Li₃Be¹²⁺ as an irregular planar cluster: a lower bound from the local energy, built term by term

An electron moves around these fixed nuclei, with positions (x, y, z) in bohr:
  1: charge 4 at (−0.1, 0.4, 0)
  2: charge 3 at (0, −0.4, 0)
  3: charge 3 at (0.9, −0.4, 0)
  4: charge 3 at (−0.9, −0.4, 0)
E is the ground-state energy. In atomic units, without the constant repulsion between the nuclei, H = −∇²/2 + V, where V is the sum over the nuclei of −(charge)/(distance from the nucleus). Write Δ for ∇².
A variational calculation with many Gaussians gives E ≈ −17.66 (computed). The task is to prove a lower bound without a basis set.

Terms that are alike share a coefficient, and are written as sums:
  Σ is over all the nuclei
  Σ_A is over nucleus 1
  Σ_B is over nucleus 2
  Σ_C is over nucleus 3
  Σ_D is over nucleus 4
  Σ_K is over the pair (1, 2), 0.81 apart
  Σ_L is over the pair (2, 3), 0.90 apart
  Σ_N is over the pair (1, 4), 1.1 apart
  Σ_O is over the pair (1, 3), 1.3 apart
  Σ_T is over the triple (1, 2, 4)
Inside a sum, a, b and d are the electron's distances from the first, second and third nucleus. So |∇a| = 1 and Δa = 2/a, and c = ∇a·∇b is the cosine of the angle between the directions to the two nuclei. Also r² = x² + y² + z².

The local energy of φ = exp(−S) is
  W = Hφ/φ = V + ΔS/2 − |∇S|²/2.
For any state ψ, integration by parts gives ⟨ψ|H − W|ψ⟩ = ∫|∇ψ − ψ∇φ/φ|²/2 ≥ 0, so E ≥ inf W (Barta's inequality). Here S must be finite inside the region. It may have cusps, but no kink across a surface, which would add a delta function to W. W is concave in the coefficients of S, so optimizing them is a convex problem with one constraint for each configuration, and only a few constraints are active. Adding a multiple of f to S changes W at the rate Δf/2 − ∇S·∇f. It can raise the best bound by at most its coefficient times the sum of these rates, weighted by the active constraints' Lagrange multipliers. Limits are for ε → 0⁺. Where W diverges, the constraint is that its leading coefficient is not negative, and the rates are those of that coefficient. The rates use the printed coefficients. Multipliers and optimized values are only computed. The multipliers add up to 1, apart from those where W diverges, and negligible ones are left out. “Proved” means that W ≥ the bound was verified for all configurations by interval arithmetic on boxes, with 1/r as a coordinate far away, and with each pole bounded through its coefficient. Proved bounds are rounded down, and the gaps and their percentages come from the bounds and E as printed.

Start with S = α Σ_A(a) + β Σ_B(a) + γ Σ_C(a) + δ Σ_D(a), a product of orbitals on all the nuclei. W's poles at the nuclei must not be negative, so α ≥ 4, β ≥ 3, γ ≥ 3 and δ ≥ 3. But far away all the ∇a are parallel, so |∇S|² tends to at least 169, and the best bound is only −169/2. S needs each cusp only near its own nucleus.

Each new term comes from a scan of simple ones, with additive constants sized from the variational calculation. Every candidate in turn is added, with all the coefficients roughly optimized, and one is picked by how close its bound comes to the computed E, with a penalty for a long formula. The other candidates shown are sampled afterwards, favouring those that gain, but leaving out any that beat it or nearly tie. Pairs of the candidates shown are tried too, though some may be skipped. A pair is kept only if it looks clearly better than those tried that include the term picked and have no tiny coefficient. The search also tries dropping a term that it added earlier. These tries are reported only when they are adopted.

Round 1. About 410 candidates are tried for a term ηf, including these:
  f = y²/(0.5 + r²)², Δf = 2/(0.5 + r²)² − 28y²/(0.5 + r²)³ + 24r²y²/(0.5 + r²)⁴.
  f = Σ_L((a − b)³), Δf = Σ_L(−6a²/b + 30a + 6b²/a − 30b − 12ac + 12bc).
  f = ln(Σ_A(exp(−8a)) + Σ_B(exp(−8a)) + 0.7 Σ_C(exp(−8a)) + Σ_D(exp(−8a))).
  f = ln(Σ(exp(−3a))), for which, with m for the sum, ∇m = Σ((−3 exp(−3a))∇a), Δm = Σ((9 − 6/a) exp(−3a)) and Δf = Δm/m − |∇m|²/m².
  f = Σ_D(√(0.5 + a²)), Δf = Σ_D(3/√(0.5 + a²) − a²/((0.5 + a²)√(0.5 + a²))).
With all the coefficients optimized again:
  f | best η | bound
  y²/(0.5 + r²)² | no gain (meaning under about 1% of what is left to gain)
  Σ_L((a − b)³) | no gain
  ln(Σ_A(exp(−8a)) + Σ_B(exp(−8a)) + 0.7 Σ_C(exp(−8a)) + Σ_D(exp(−8a))) | −0.34 | −22.1
  ln(Σ(exp(−3a))) | −1.3 | −18.6
  Σ_D(√(0.5 + a²)) | −0.61 | −76.8
Keep ln(Σ(exp(−3a))), so that S = α Σ_A(a) + β Σ_B(a) + γ Σ_C(a) + δ Σ_D(a) + η ln(Σ(exp(−3a))).
With η = −1.28, δ = 0.09, γ = 0.07, β = 0.2 and α = 0.7, E ≥ −18.66 is proved, which leaves a gap of 1.0 to the computed E.

Round 2. About 400 candidates are tried for a term ζf, including these:
  f = x/(0.5 + r²)², Δf = 24r²x/(0.5 + r²)⁴ − 20x/(0.5 + r²)³.
  f = Σ_B(ln(1 + a)), Δf = Σ_B(2/(a(1 + a)) − 1/(1 + a)²).
  f = Σ_L(1/(a² + b²)), Δf = Σ_L(−12/(a² + b²)² + 8a²/(a² + b²)³ + 8b²/(a² + b²)³ + 16abc/(a² + b²)³).
  f = ln(Σ_A(exp(−3a)) + Σ_B(exp(−3a)) + Σ_C(exp(−3a)) + 0.5 Σ_D(exp(−3a))).
With all the coefficients optimized again:
  f | best ζ | bound
  x/(0.5 + r²)² | 0.015 | −18.59
  Σ_B(ln(1 + a)) | −1.5 | −18.39
  Σ_L(1/(a² + b²)) | 0.023 | −18.58
  ln(Σ_A(exp(−3a)) + Σ_B(exp(−3a)) + Σ_C(exp(−3a)) + 0.5 Σ_D(exp(−3a))) | −1.8 | −18.37
Keep ln(Σ_A(exp(−3a)) + Σ_B(exp(−3a)) + Σ_C(exp(−3a)) + 0.5 Σ_D(exp(−3a))), so that S = α Σ_A(a) + β Σ_B(a) + γ Σ_C(a) + δ Σ_D(a) + η ln(Σ(exp(−3a))) + ζ ln(Σ_A(exp(−3a)) + Σ_B(exp(−3a)) + Σ_C(exp(−3a)) + 0.5 Σ_D(exp(−3a))).
With ζ = −1.8, η = 0.56, δ = 0.3, γ = 0.2, β = 0.01 and α = 0.74, E ≥ −18.41 is proved, which leaves a gap of 0.75.
At the optimum, the active constraints are:
  (1) (−0.1, 0.13, 0.27), 0.38 from nucleus 1: multiplier 0.58
  (2) (−0.05, 0.52, 0), 0.13 from nucleus 1: multiplier 0.18
  (3) (0.08, −0.61, 0), 0.22 from nucleus 2: multiplier 0.15
  (4) (−0.46, −0.55, 0), 0.46 from nucleus 4: multiplier 0.09

Round 3. About 390 candidates are tried for a term κf, including these:
  f = Σ_O(a/(a + b)), Δf = Σ_O(2/(a(a + b)) − 2(2 + c)/(a + b)² − 2a/(b(a + b)²) + 4a(1 + c)/(a + b)³).
  f = Σ_B(a²/(1 + a)), Δf = Σ_B(6/(1 + a) − 6a/(1 + a)² + 2a²/(1 + a)³).
  f = ln(Σ_A(exp(−3a)) + Σ_B(exp(−3a)) + 0.5 Σ_C(exp(−3a)) + Σ_D(exp(−3a))).
  f = Σ_L(ln(a² + b²)), Δf = Σ_L(12/(a² + b²) − 4a²/(a² + b²)² − 4b²/(a² + b²)² − 8abc/(a² + b²)²).
The rates are left out, because not all their weighted sums are reliable.
With all the coefficients optimized again:
  f | best κ | bound
  Σ_O(a/(a + b)) | no gain
  Σ_B(a²/(1 + a)) | 0.59 | −18.30
  ln(Σ_A(exp(−3a)) + Σ_B(exp(−3a)) + 0.5 Σ_C(exp(−3a)) + Σ_D(exp(−3a))) | −1.9 | −18.17
  Σ_L(ln(a² + b²)) | no gain
Keep ln(Σ_A(exp(−3a)) + Σ_B(exp(−3a)) + 0.5 Σ_C(exp(−3a)) + Σ_D(exp(−3a))), so that S = α Σ_A(a) + β Σ_B(a) + γ Σ_C(a) + δ Σ_D(a) + η ln(Σ(exp(−3a))) + ζ ln(Σ_A(exp(−3a)) + Σ_B(exp(−3a)) + Σ_C(exp(−3a)) + 0.5 Σ_D(exp(−3a))) + κ ln(Σ_A(exp(−3a)) + Σ_B(exp(−3a)) + 0.5 Σ_C(exp(−3a)) + Σ_D(exp(−3a))).
With κ = −2, ζ = −1.9, η = 2.7, δ = 0.45, γ = 0.43, β = −0.2 and α = 0.82, E ≥ −18.19 is proved, which leaves a gap of 0.53.
At the optimum, the active constraints are:
  (1) (−0.09, 0.12, 0.26), 0.38 from nucleus 1: multiplier 0.58
  (2) (−0.1, 0.54, 0), 0.14 from nucleus 1: multiplier 0.2
  (3) (−0.49, −0.58, 0), 0.45 from nucleus 4: multiplier 0.09
  (4) (0.44, −0.59, 0), 0.48 from nucleus 2: multiplier 0.07
  (5) (0.021, −0.566, 0), 0.17 from nucleus 2: multiplier 0.06

Round 4. About 370 candidates are tried for a term νf, including these:
  f = Σ_C(ln(1 + a)), Δf = Σ_C(2/(a(1 + a)) − 1/(1 + a)²).
  f = Σ_L((a − b)²/(a + b)²), Δf = Σ_L(4(a − b)/(a(a + b)²) − 4(a − b)/(b(a + b)²) + 4(1 − c)/(a + b)² − 4(a − b)²/(a(a + b)³) − 4(a − b)²/(b(a + b)³) + 12(1 + c)(a − b)²/(a + b)⁴).
  f = ln(0.5 Σ_A(exp(−2a)) + Σ_B(exp(−2a)) + Σ_C(exp(−2a)) + Σ_D(exp(−2a))).
  f = ln(2 Σ_A(exp(−2a)) + Σ_B(exp(−2a)) + Σ_C(exp(−2a)) + Σ_D(exp(−2a))).
  f = Σ_K(ab/(a + b)), Δf = Σ_K(2a/(b(a + b)) + 2b/(a(a + b)) + 2c/(a + b) − 2a(2 + c)/(a + b)² − 2b(2 + c)/(a + b)² + 4ab(1 + c)/(a + b)³).
  f = Σ_K(b/(1 + a)), Δf = Σ_K(2/(b(1 + a)) − 2b/(a(1 + a)²) − 2c/(1 + a)² + 2b/(1 + a)³).
  f = Σ_N(1/(a + b)), Δf = Σ_N(−2/(a(a + b)²) − 2/(b(a + b)²) + 4(1 + c)/(a + b)³).
With all the coefficients optimized again:
  f | rates at (1), (2), (3), (4), (5) | weighted sum | best ν | bound
  Σ_C(ln(1 + a)) | 0.163, −1.19, −0.595, 1.84, 0.314 | −0.049 | −0.67 | −18.16
  Σ_L((a − b)²/(a + b)²) | 0.13, 0.53, 0.69, 3.7, 0.89 | 0.56 | 0.029 | −18.16
  ln(0.5 Σ_A(exp(−2a)) + Σ_B(exp(−2a)) + Σ_C(exp(−2a)) + Σ_D(exp(−2a))) | −0.012, 0.56, −0.045, 0.35, −1.2 | 0.053 | no gain
  ln(2 Σ_A(exp(−2a)) + Σ_B(exp(−2a)) + Σ_C(exp(−2a)) + Σ_D(exp(−2a))) | 0.44, −2.7, 0.74, 1.1, 0.059 | −0.14 | −1.7 | −18.01
  Σ_K(ab/(a + b)) | −0.49, 1.2, −0.59, −0.79, 0.76 | −0.11 | −0.093 | −18.16
  Σ_K(b/(1 + a)) | 1.3, −5.1, −0.084, −0.29, 0.78 | −0.25 | −0.26 | −18.13
  Σ_N(1/(a + b)) | 0.17, 1.7, 0.26, 0.87, 1.3 | 0.60 | 0.13 | −18.11
Keep ln(2 Σ_A(exp(−2a)) + Σ_B(exp(−2a)) + Σ_C(exp(−2a)) + Σ_D(exp(−2a))), so that S = α Σ_A(a) + β Σ_B(a) + γ Σ_C(a) + δ Σ_D(a) + η ln(Σ(exp(−3a))) + ζ ln(Σ_A(exp(−3a)) + Σ_B(exp(−3a)) + Σ_C(exp(−3a)) + 0.5 Σ_D(exp(−3a))) + κ ln(Σ_A(exp(−3a)) + Σ_B(exp(−3a)) + 0.5 Σ_C(exp(−3a)) + Σ_D(exp(−3a))) + ν ln(2 Σ_A(exp(−2a)) + Σ_B(exp(−2a)) + Σ_C(exp(−2a)) + Σ_D(exp(−2a))).
With ν = −1.7, κ = −1.8, ζ = −1.5, η = 2.904, δ = 0.17, γ = 0.18, β = −0.09 and α = 0.1, E ≥ −18.03 is proved, which leaves a gap of 0.37.
At the optimum, the active constraints are:
  (1) (−0.092, 0.113, 0.295), 0.41 from nucleus 1: multiplier 0.52
  (2) (−0.086, 0.536, 0), 0.14 from nucleus 1: multiplier 0.17
  (3) (0, −0.47, 0.19), 0.20 from nucleus 2: multiplier 0.17
  (4) (−0.52, −0.12, 0.08), 0.48 from nucleus 4: multiplier 0.08
  (5) (0.52, −0.09, 0), 0.49 from nucleus 3: multiplier 0.06

Round 5. About 360 candidates are tried for a term τf, including these:
  f = √(0.5 + r²), Δf = 3/√(0.5 + r²) − r²/((0.5 + r²)√(0.5 + r²)).
  f = Σ_K(ln(a + b)), Δf = Σ_K(2/(a(a + b)) + 2/(b(a + b)) − 2(1 + c)/(a + b)²).
  f = Σ_L((a − b)³).
  f = Σ_T(ln(a + b + d)).
  f = ln(Σ_A(exp(−3a)) + 30 Σ_B(exp(−3a)) + Σ_C(exp(−3a)) + Σ_D(exp(−3a))).
One more from the sample is left out, because its weighted sum of rates is unreliable.
With all the coefficients optimized again:
  f | rates at (1), (2), (3), (4), (5) | weighted sum | best τ | bound
  √(0.5 + r²) | 0.80, −1.4, −0.30, 0.16, 0.059 | 0.14 | 0.83 | −17.93
  Σ_K(ln(a + b)) | −0.10, −2.7, −1.6, −0.91, −1.5 | −0.95 | −0.20 | −17.89
  Σ_L((a − b)³) | −0.76, −1.4, −2.0, 2.5, 0.75 | −0.73 | −0.035 | −18.00
  Σ_T(ln(a + b + d)) | 0.22, −2.5, −0.71, 1.9, −1.5 | −0.37 | −0.19 | −17.96
  ln(Σ_A(exp(−3a)) + 30 Σ_B(exp(−3a)) + Σ_C(exp(−3a)) + Σ_D(exp(−3a))) | −1.8, 6.0, −3.7, 0.54, 2.2 | −0.37 | −0.050 | −18.00
Keep Σ_K(ln(a + b)), so that S = α Σ_A(a) + β Σ_B(a) + γ Σ_C(a) + δ Σ_D(a) + η ln(Σ(exp(−3a))) + ζ ln(Σ_A(exp(−3a)) + Σ_B(exp(−3a)) + Σ_C(exp(−3a)) + 0.5 Σ_D(exp(−3a))) + κ ln(Σ_A(exp(−3a)) + Σ_B(exp(−3a)) + 0.5 Σ_C(exp(−3a)) + Σ_D(exp(−3a))) + ν ln(2 Σ_A(exp(−2a)) + Σ_B(exp(−2a)) + Σ_C(exp(−2a)) + Σ_D(exp(−2a))) + τ Σ_K(ln(a + b)).
With τ = −0.2, ν = −1.9, κ = −1.6, ζ = −1.4, η = 2.71, δ = 0.12, γ = 0.1, β = 0.196 and α = 0.205, E ≥ −17.9 is proved, which leaves a gap of 0.24.

In all, S = 0.205 Σ_A(a) + 0.196 Σ_B(a) + 0.1 Σ_C(a) + 0.12 Σ_D(a) + 2.71 ln(Σ(exp(−3a))) − 1.4 ln(Σ_A(exp(−3a)) + Σ_B(exp(−3a)) + Σ_C(exp(−3a)) + 0.5 Σ_D(exp(−3a))) − 1.6 ln(Σ_A(exp(−3a)) + Σ_B(exp(−3a)) + 0.5 Σ_C(exp(−3a)) + Σ_D(exp(−3a))) − 1.9 ln(2 Σ_A(exp(−2a)) + Σ_B(exp(−2a)) + Σ_C(exp(−2a)) + Σ_D(exp(−2a))) − 0.2 Σ_K(ln(a + b))
gives E ≥ −17.9. The gap is 1.4% of the binding energy, −E.